A one-dimensional cluster A₄B₂ with contact forces

The real line holds four bosons A of mass 3 and two bosons B of mass 5. H = Σpᵢ²/2mᵢ + Σgᵢⱼδ(xᵢ − xⱼ) over 15 pairs (ħ = 1), where g(AA) = −3, g(AB) = −2 and g(BB) = −3. Is A₄B₂ stable, and where is the bottom E of its spectrum?

Decimal bounds, including those on the margin of stability, are rounded outwards (lower ones down, upper ones up). Percentages come from the printed bounds.

A pair of reduced mass μ has the cusp exp(−κ|x|), with κ = −μg: κ(AA) = 3 × 3/2 = 9/2, κ(AB) = 2 × 15/8 = 15/4 and κ(BB) = 3 × 5/2 = 15/2. So A₂ is bound at −½ × 9/2 × 3 = −27/4, AB is bound at −½ × 15/4 × 2 = −15/4 and B₂ is bound at −½ × 15/2 × 3 = −45/4.

Hall–Post: the internal kinetic energy is the sum of the pairs' relative ones with weights (mᵢ + mⱼ)/22, and each weight divides that pair's energy. That gives E ≥ −6 × (27/4)/(3/11) − 8 × (15/4)/(4/11) − (45/4)/(5/11) = −1023/4 = −255.7500.

Barta: E is at least the least Hψ/ψ of any positive ψ. The product ψ of the 15 cusps cancels every δ, and decays in each gap at the rate a = Σκ of the pairs spanning it. With vᵢ = −∂ᵢ ln ψ/mᵢ, the nine orderings up to reflection have
ordering | a | v | Hψ/ψ = −Σ½mv² | probability
AAAABB | 21, 33, 36, 30, 45/2 | −7, −4, −1, 2, 3/2, 9/2 | −645/4 | 0.1652
AAABAB | 21, 33, 36, 36, 45/2 | −7, −4, −1, 0, 9/2, 9/2 | −180 | 0.1377
AAABBA | 21, 33, 36, 36, 21 | −7, −4, −1, 0, 3, 7 | −195 | 0.1475
AABAAB | 21, 33, 81/2, 36, 45/2 | −7, −4, −3/2, 3/2, 9/2, 9/2 | −375/2 | 0.1224
AABABA | 21, 33, 81/2, 36, 21 | −7, −4, −3/2, 3/2, 3, 7 | −405/2 | 0.1311
AABBAA | 21, 33, 81/2, 33, 21 | −7, −4, −3/2, 3/2, 4, 7 | −825/4 | 0.0715
ABAAAB | 21, 36, 81/2, 36, 45/2 | −7, −3, −3/2, 3/2, 9/2, 9/2 | −735/4 | 0.1122
ABAABA | 21, 36, 81/2, 36, 21 | −7, −3, −3/2, 3/2, 3, 7 | −795/4 | 0.0601
BAAAAB | 45/2, 36, 81/2, 36, 45/2 | −9/2, −9/2, −3/2, 3/2, 9/2, 9/2 | −675/4 | 0.0523
The least value, in AABBAA, proves E ≥ −825/4 = −206.2500. The probabilities go as 1/Πa, halved for AABBAA, ABAABA and BAAAAB with no separate mirror image, and averaging with their unrounded values gives E ≤ −185.8186.

The v need not be a gradient. Squaring ∂ᵢ + mᵢvᵢ proves E ≥ −max Σ½mv² whenever the separation speeds of two neighbours, before and after their exchange, add up to at least −2g: 6 for AA, 4 for AB and 6 for BB. The optimum rounds to this, with v reversed and negated in mirror images.
ordering | v | Σ½mv²
AAAABB | −7.36, −4.36, −1.36, 1.64, 1.93, 4.93 | 186.6521
AAABAB | −7.16, −4.16, −1.16, 0.28, 3.99, 4.81 | 186.7916
AAABBA | −7.02, −4.02, −1.02, 0.2, 3.2, 6.38 | 186.4784
AABAAB | −6.96, −3.96, −1.42, 1.14, 4.14, 4.8 | 186.4846
AABABA | −6.81, −3.81, −1.44, 1.34, 3.14, 6.48 | 186.8503
AABBAA | −6.7, −3.7, −1.5, 1.5, 3.7, 6.7 | 186.99
ABAAAB | −6.77, −3.15, −1.69, 1.31, 4.31, 4.84 | 186.84205
ABAABA | −6.6, −3.13, −1.5, 1.5, 3.13, 6.6 | 186.4145
BAAAAB | −4.88, −4.5, −1.5, 1.5, 4.5, 4.88 | 186.572
In AAABBA, for instance, AA has 2 × 3 = 6, AB has 1.22 + 2.78 = 4 with AABABA, BB has 2 × 3 = 6 and BA has 3.18 + 0.82 = 4 with AAABAB. Hence E ≥ −186.99.

For an upper bound, let the rate in a gap depend freely on the two groups that it separates: a = 20.6 for A–A₃B₂, 23.8 for B–A₄B, 32.9 for A₂–A₂B₂, 36.2 for AB–A₃B, 32.5 for B₂–A₄, 36.8 for A₃–AB₂ and 40.3 for A₂B–A₂B.
ordering | probability | v | Σ½mv² | contacts Σga
AAAABB | 0.1488 | −103/15, −4.1, −1.3, 43/30, 1.74, 4.76 | 165.8 | −61.8 − 98.7 − 110.4 − 65 − 71.4 = −407.3
AAABAB | 0.1336 | −103/15, −4.1, −1.3, 0.12, 62/15, 4.76 | 180.8 | −61.8 − 98.7 − 73.6 − 72.4 − 47.6 = −354.1
AAABBA | 0.1543 | −103/15, −4.1, −1.3, 0.12, 3.12, 103/15 | 193.6 | −61.8 − 98.7 − 73.6 − 108.6 − 41.2 = −383.9
AABAAB | 0.1220 | −103/15, −4.1, −1.48, 41/30, 62/15, 4.76 | 186.5 | −61.8 − 65.8 − 80.6 − 108.6 − 47.6 = −364.4
AABABA | 0.1409 | −103/15, −4.1, −1.48, 41/30, 3.12, 103/15 | 199.3 | −61.8 − 65.8 − 80.6 − 72.4 − 41.2 = −321.8
AABBAA | 0.0775 | −103/15, −4.1, −1.48, 1.48, 4.1, 103/15 | 202.8 | −61.8 − 65.8 − 120.9 − 65.8 − 61.8 = −376.1
ABAAAB | 0.1109 | −103/15, −3.12, −41/30, 41/30, 62/15, 4.76 | 182.9 | −41.2 − 72.4 − 120.9 − 108.6 − 47.6 = −390.7
ABAABA | 0.0640 | −103/15, −3.12, −41/30, 41/30, 3.12, 103/15 | 195.7 | −41.2 − 72.4 − 120.9 − 72.4 − 41.2 = −348.1
BAAAAB | 0.0480 | −4.76, −62/15, −41/30, 41/30, 62/15, 4.76 | 170.1 | −47.6 − 108.6 − 120.9 − 108.6 − 47.6 = −433.3
The unrounded entries give E ≤ −186.2753, and sums of 3, 8 and 24 such functions, which lack in–out correlation between identical particles, give −186.2960, −186.3443 and −186.3755 (1.3 s).

Against E ≤ −186.3755, relative gaps are 37% for Hall–Post, 11% for Barta and 0.16% for the unrounded v, whose bound is −186.6810 (70 ms). Uncertified, the optimum's multipliers (and the trial state) give probability 0.161 (0.156) to AAABBA, 0.135 (0.145) to AAAABB and 0.149 (0.142) to AABABA, the trial state's three likeliest orderings, while ⟨δ⟩ is 9.80 (9.75) for AA, 10.01 (10.04) for AB and 12.23 (12.26) for BB.

The same bound on the fragments gives thresholds of at least −110.5118 for B + A₄B, at least −105.0059 for A + A₃B₂, −315/4 for B₂ + A₄, at least −59.7259 for A₂ + A₂B₂, at least −56.0149 for AB + A₃B, at least −50.9147 for A₃ + AB₂ and at least −37.8536 for A₂B + A₂B. So A₄B₂ is stable, by at least 75.8637, or about 41% of |E|.